Josephson array at offset charge 1/2 on the hexagonal close-packed lattice: moment bootstrap

On the infinite hexagonal close-packed lattice, each site has a phase θ and an integer charge n = −i∂/∂θ. A site has 6 in-plane bonds and 6 interlayer bonds. With ν = n − 1/2 and θ_ij = θ_i − θ_j,
H = ½ Σ ν_i² − 0.05 Σ_in-plane cos θ_ij − 0.025 Σ_interlayer cos θ_ij.
Bound the ground-state energy per site, e.

Bounds and proved ranges are rounded outwards (lower ends down, upper ends up). Gaps come from the rounded bounds.

A first lower bound is an uncertainty relation. Let C + iS = 0.05 Σ_in-plane exp i(θ − θ_j) + 0.025 Σ_interlayer exp i(θ − θ_j) around a site, so that C² + S² ≤ 0.2025. For A = ν − i(3/4)S, A†A ≥ 0 reads ν² ≥ ¾C − (9/16)S². A site's energy is at least ½ν² − ½C ≥ (9/32)C² − (1/8)C − 729/12800, so e ≥ −0.071. Using instead ν² ≥ 1/4 and C ≤ 0.45 gives −0.1.

Trial states give the upper bounds 0.0552 from a mean-field product with ⟨n⟩ = 0.50 and |⟨exp iθ⟩| = 0.61; 0.0544 from a product of clusters of 4 sites.

The bootstrap works with the moments of a large periodic lattice's ground state, which stays a ground state when averaged over the space group, complex conjugation, the global phase and (θ, ν) → (−θ, −ν). Let 1 be a neighbour of site 0 across an in-plane bond and 2 be a neighbour across an interlayer bond, with a prime for another such neighbour, and average over the choices. Products are Weyl-ordered. Then
e = ½⟨ν²⟩ − 0.15⟨cos(θ₀ − θ₁)⟩ − 0.075⟨cos(θ₀ − θ₂)⟩.
Minimizing this under constraints that the ground state obeys gives a lower bound. For any operators O, the matrix ⟨O†O′⟩ is positive (positivity), and ⟨[H, O]⟩ = 0 (stationarity). As no O can lower the energy, the matrix G(O, O′) = ½⟨O†[H, O′] + O′†[H, O]⟩ is positive too (stability). For example,
⟨[H, ν₀ exp i(θ₀ − θ₁)]⟩ = −0.025 − (1/8)⟨cos(θ₁ − θ₁′)⟩ − 0.075⟨cos(θ₁ − θ₂)⟩ − ⟨ν₀ν₁ cos(θ₀ − θ₁)⟩ + ⟨ν₀² cos(θ₀ − θ₁)⟩ + 0.025⟨cos(2θ₀ − 2θ₁)⟩ + (1/8)⟨cos(2θ₀ − θ₁ − θ₁′)⟩ + 0.075⟨cos(2θ₀ − θ₁ − θ₂)⟩ = 0
⟨[H, ν₀ exp i(θ₀ − θ₂)]⟩ = −0.0125 − 0.15⟨cos(θ₁ − θ₂)⟩ − (1/16)⟨cos(θ₂ − θ₂′)⟩ − ⟨ν₀ν₂ cos(θ₀ − θ₂)⟩ + ⟨ν₀² cos(θ₀ − θ₂)⟩ + 0.0125⟨cos(2θ₀ − 2θ₂)⟩ + 0.15⟨cos(2θ₀ − θ₁ − θ₂)⟩ + (1/16)⟨cos(2θ₀ − θ₂ − θ₂′)⟩ = 0
G(ν, ν) = 0.15⟨cos(θ₀ − θ₁)⟩ + 0.075⟨cos(θ₀ − θ₂)⟩
G(exp(iθ), exp(iθ)) = 1/2
G(ν exp(iθ), ν exp(iθ)) = 1/8 + (3/2)⟨ν²⟩ + 0.15⟨cos(θ₀ − θ₁)⟩ + 0.075⟨cos(θ₀ − θ₂)⟩
G(exp(iθ), ν exp(iθ)) = 1/4 + ⟨ν²⟩

The first rung is positivity for the operators 1, ν₀, and ν_j and exp ±iθ_0j for the 12 neighbours j of site 0. Later rungs add stationarity and stability, which grow with the moments in use, and these groups of operators (not counting any that the first rung has):
phases (13 operators): exp iθ within one step
doubles (24 operators): exp 2iθ_ij on bonds at site 0
kicks (74 operators): exp iθ_i times 1, ν_i, ν_j or exp iθ_ij on the same bonds
currents (48 operators): ν_i exp ±iθ_ij there
integers: ⟨O†N(N − 1)O′⟩ is positive for phase factors O, as N = n₀ or n₀ + n_j is a whole number
Each dual certificate is checked in interval arithmetic. Its residual is controlled by a priori bounds from ⟨ν²⟩ ≤ 0.71, which holds because e is at most the energy of n = 0.

Each row keeps the earlier constraints. Where there was a choice, the first column shows the gap that each candidate would leave, and the best was taken. Gaps to 0.0544 are relative to the best trial state's gain over the state n = 0, which is 1/8 − 0.0544 = 0.0706.
gap if added | added | moments | largest matrix | e ≥ | gap | seconds (other candidates excluded)
– | first rung | 29 | 38 | −0.0368 | 129% | 0.03
phases 129%, doubles 119%, kicks 95%, currents 95%, integers 80%, stationarity 129%, stability 129% | integers | 386 | 38 | −0.0021 | 80% | 0.1
phases 80%, doubles 65%, kicks 30%, currents 32%, stationarity 80%, stability 80% | kicks | 432 | 74 | 0.0333 | 30% | 0.3
phases 30%, doubles 30%, currents 21%, stationarity 28%, stability 30% | currents | 442 | 86 | 0.0398 | 21% | 0.4
phases 21%, doubles 20%, stationarity 21%, stability 21% | doubles | 454 | 110 | 0.0400 | 20% | 0.7
phases 20%, stationarity 20%, stability 20% | stationarity | 454 | 110 | 0.0401 | 20% | 0.7
phases 20%, stability 19% | stability | 1436 | 110 | 0.0411 | 19% | 13
– | phases | 1436 | 110 | 0.0411 | 19% | 14
The last rung has 106 stationarity equations. Its gap is 92% without integers, 23% without currents, 20% without stationarity, 20% without stability and still 19% without any one of kicks, doubles or phases.

Some optimal moments of the first and last rungs follow. They are uncertified, and quantities at an optimum use their unrounded values. Extremizing a moment on the last rung, with the energy held below the best trial state's, proves a range for it. A dash marks a first-rung moment that isn't in e, or a range that wasn't calculated.
moment | first rung | last rung | proved range
⟨ν²⟩ | 0.074 | 0.272 | 0.255 to 0.318
⟨cos(θ₀ − θ₁)⟩ | 0.33 | 0.43 | 0.31 to 0.48
⟨cos(θ₀ − θ₂)⟩ | 0.32 | 0.41 | 0.19 to 0.47
⟨ν₀ν₁⟩ | – | −0.024 | –
⟨cos(2θ₀ − 2θ₁)⟩ | – | 0.013 | –
At the last optimum, G(exp(iθ), ν exp(iθ))² ≤ G(exp(iθ), exp(iθ)) G(ν exp(iθ), ν exp(iθ)) reads 0.522² ≤ 0.500 × 0.629. In all, 0.0411 ≤ e ≤ 0.0544.

With integers, kicks, currents, doubles and stationarity added, at other Josephson couplings:
factor | e ≥ | trial state's e | ⟨ν²⟩
1/4 | 0.1061 | 0.1100 | 0.249 to 0.264
1/2 | 0.0858 | 0.0933 | 0.249 to 0.283
2 | −0.070 | −0.042 | 0.28 to 0.44
4 | −0.332 | −0.284 | 0.40 to 0.68